Bounds on the magnetization curve of the spin-1/2 Heisenberg antiferromagnet on a modulated diamond lattice, J = (1/3, 2/3, 1)

Spins 1/2 sit on an infinite diamond lattice with a periodic pattern of couplings. Its 3D cell has eight sites (A1 to A4, B1, B2, C1, C2), and C2(0,−1,0) is C2 shifted by (0,−1,0) cells. Each cell's 16 bonds form three symmetry classes:
class 1, J₁ = 1/3: A1–B1, A2–B2, A3–B2, A4–B1 (making three-site paths)
class 2, J₂ = 2/3: A1–C1, A1–C2, A2–C1, A2–C2(0,−1,0), A3–C1(1,0,0), A3–C2, A4–C1(1,0,0), A4–C2(0,−1,0) (making sheets)
class 3, J₃ = 1: A1–B2(−1,1,−1), A2–B1(0,−1,1), A3–B1(1,0,1), A4–B2(0,0,−1) (making three-site paths)
H = Σ J Sᵢ·Sⱼ − h Σ Sᶻᵢ counts each bond once, with ħ = 1. Bound the ground-state energy per site e at every h ≥ 0, and the field h* at which all spins become polarized.

Decimal bounds and ranges are rounded outwards (lower ends down, upper ends up). Gaps and the trial energy's size come from the rounded bounds.

Let c₁, c₂, c₃ be the mean of ⟨S·S⟩ over each class, and m that of ⟨Sᶻ⟩, which by site letter is m = (1/2)m(A) + (1/4)m(B) + (1/4)m(C). Then e = (1/6)c₁ + (2/3)c₂ + (1/2)c₃ − hm. A piece with total spin T has Tᶻ ≤ T, so any rising line under its levels, plotted against T, is an operator inequality in Tᶻ. Averaged over the piece's symmetry copies, it holds for these means in any state. S₁, S₂, … are a piece's spins as listed, and a sum of spins shares its letter with its quantum number.

The bond A1–B1 has levels −3/4, 1/4 at T = 0, 1, so c₁ ≥ max[−3/4, m(A) + m(B) − 3/4].
The bond A1–C1 likewise gives c₂ ≥ max[−3/4, m(A) + m(C) − 3/4].
The bond A1–B2(−1,1,−1) likewise gives c₃ ≥ max[−3/4, m(A) + m(B) − 3/4].
(a) On the three-arm star {A1, C1, C2, B2(−1,1,−1)}, K = S₂+S₃+S₄ and T = S₁+K give S₁·K = (1/2)T(T+1) − (1/2)K(K+1) − 3/8. Its lowest level for each T is −3/4, −5/4, 3/4 at T = 0, 1, 2, and Tᶻ averages to m(A) + m(B) + 2m(C). So
  2c₂ + c₃ ≥ max[−5/4, 2m(A) + 2m(B) + 4m(C) − 13/4].
(b) On the four-arm star {B1, A1, A4, A2(0,1,−1), A3(−1,0,−1)}, K = S₂+S₃+S₄+S₅ and T = S₁+K give S₁·K = (1/2)T(T+1) − (1/2)K(K+1) − 3/8. Its lowest level for each T is −1, −3/2, 1 at T = 1/2, 3/2, 5/2, and Tᶻ averages to 4m(A) + m(B). So
  2c₁ + 2c₃ ≥ max[−3/2, 10m(A) + (5/2)m(B) − 21/4].
(c) The four-arm star {C1, A1, A2, A3(−1,0,0), A4(−1,0,0)} has the levels of (b), and Tᶻ averages to 4m(A) + m(C). So
  4c₂ ≥ max[−3/2, 10m(A) + (5/2)m(C) − 21/4].

Minimizing e under these, with c₁ ≤ 1/4, c₂ ≤ 1/4, c₃ ≤ 1/4, |m(A)| ≤ 1/2, |m(B)| ≤ 1/2 and |m(C)| ≤ 1/2, gives a broken line:
h | optimal c₁, c₂, c₃ | optimal m(A), m(B), m(C) | e ≥
0 to 4/3 | −1/4, −3/8, −1/2 | 0, 1/4, 3/8 | −13/24 − (5/32)h
4/3 to 8/3 | −3/8, −3/8, −3/8 | 1/32, 11/32, 11/32 | −1/2 − (3/16)h
above 8/3 | 1/4, 1/4, 1/4 | 1/2, 1/2, 1/2 | 1/3 − (1/2)h
As e is concave in h, and its slope is at least −1/2, only the corners need proof, each by a positive combination of the inequalities:
  h = 0: e = (1/3)(2c₂ + c₃) + (1/6)(c₁ + c₃) ≥ −5/12 − 1/8 = −13/24
  h = 4/3: e = (1/3)(c₂ − m(A) − m(C)) + (1/3)(c₃ − m(A) − m(B)) + (1/6)(c₁ + c₃) + (1/3)c₂ ≥ −1/4 − 1/4 − 1/8 − 1/8 = −3/4
  h = 8/3: e = (1/6)(c₁ − m(A) − m(B)) + (2/3)(c₂ − m(A) − m(C)) + (1/2)(c₃ − m(A) − m(B)) ≥ −1/8 − 1/2 − 3/8 = −1

Trial states give upper bounds. In the cone state the spins have azimuth 0° at A1, 0° at A2, 0° at A3, 0° at A4, 180° at B1, 180° at B2, 180° at C1, 180° at C2 in every cell, and one polar angle θ. So e ≤ −(1/3) sin²θ + (1/3) cos²θ − (1/2)h cos θ, which is least at cos θ = (3/8)h, up to 1.
State 1 has A1, A2, A3 and A4 down and the rest up: c₁ = −1/4, c₂ = −1/4, c₃ = −1/4 and m = 0, so e ≤ −1/3.
State 2 has all spins up: c₁ = 1/4, c₂ = 1/4, c₃ = 1/4 and m = 1/2, so e ≤ 1/3 − (1/2)h.

The pieces are added one at a time below. Gaps are relative to 0.333, the size of the trial energy at h = 0. The last column is what the inequalities allow once e is at most the trial energy, before that is rounded.
h | e ≥ from bonds | with (a) | with (b) | with (c) | e ≤ | gap | m over its saturated value
0 | −1.000 | −0.667 | −0.542 | −0.542 | −0.333 (state 1) | 63% | ≤ 0.50
0.5 | −1.000 | −0.730 | −0.628 | −0.620 | −0.356 (cone) | 79% | ≤ 0.60
1 | −1.000 | −0.792 | −0.714 | −0.698 | −0.427 (cone) | 81% | ≤ 0.69
1.5 | −1.000 | −0.855 | −0.800 | −0.782 | −0.544 (cone) | 71% | ≤ 0.79
2 | −1.000 | −0.917 | −0.886 | −0.875 | −0.708 (cone) | 50% | 0.16 to 0.88
2.5 | −1.000 | −0.980 | −0.972 | −0.969 | −0.919 (cone) | 15% | 0.30 to 0.97

Above h = 8/3 the lower bound equals the polarized state's energy, so h* ≤ 8/3 < 2.667. The cone is lower than that state up to h = 8/3. So h* = 8/3 exactly.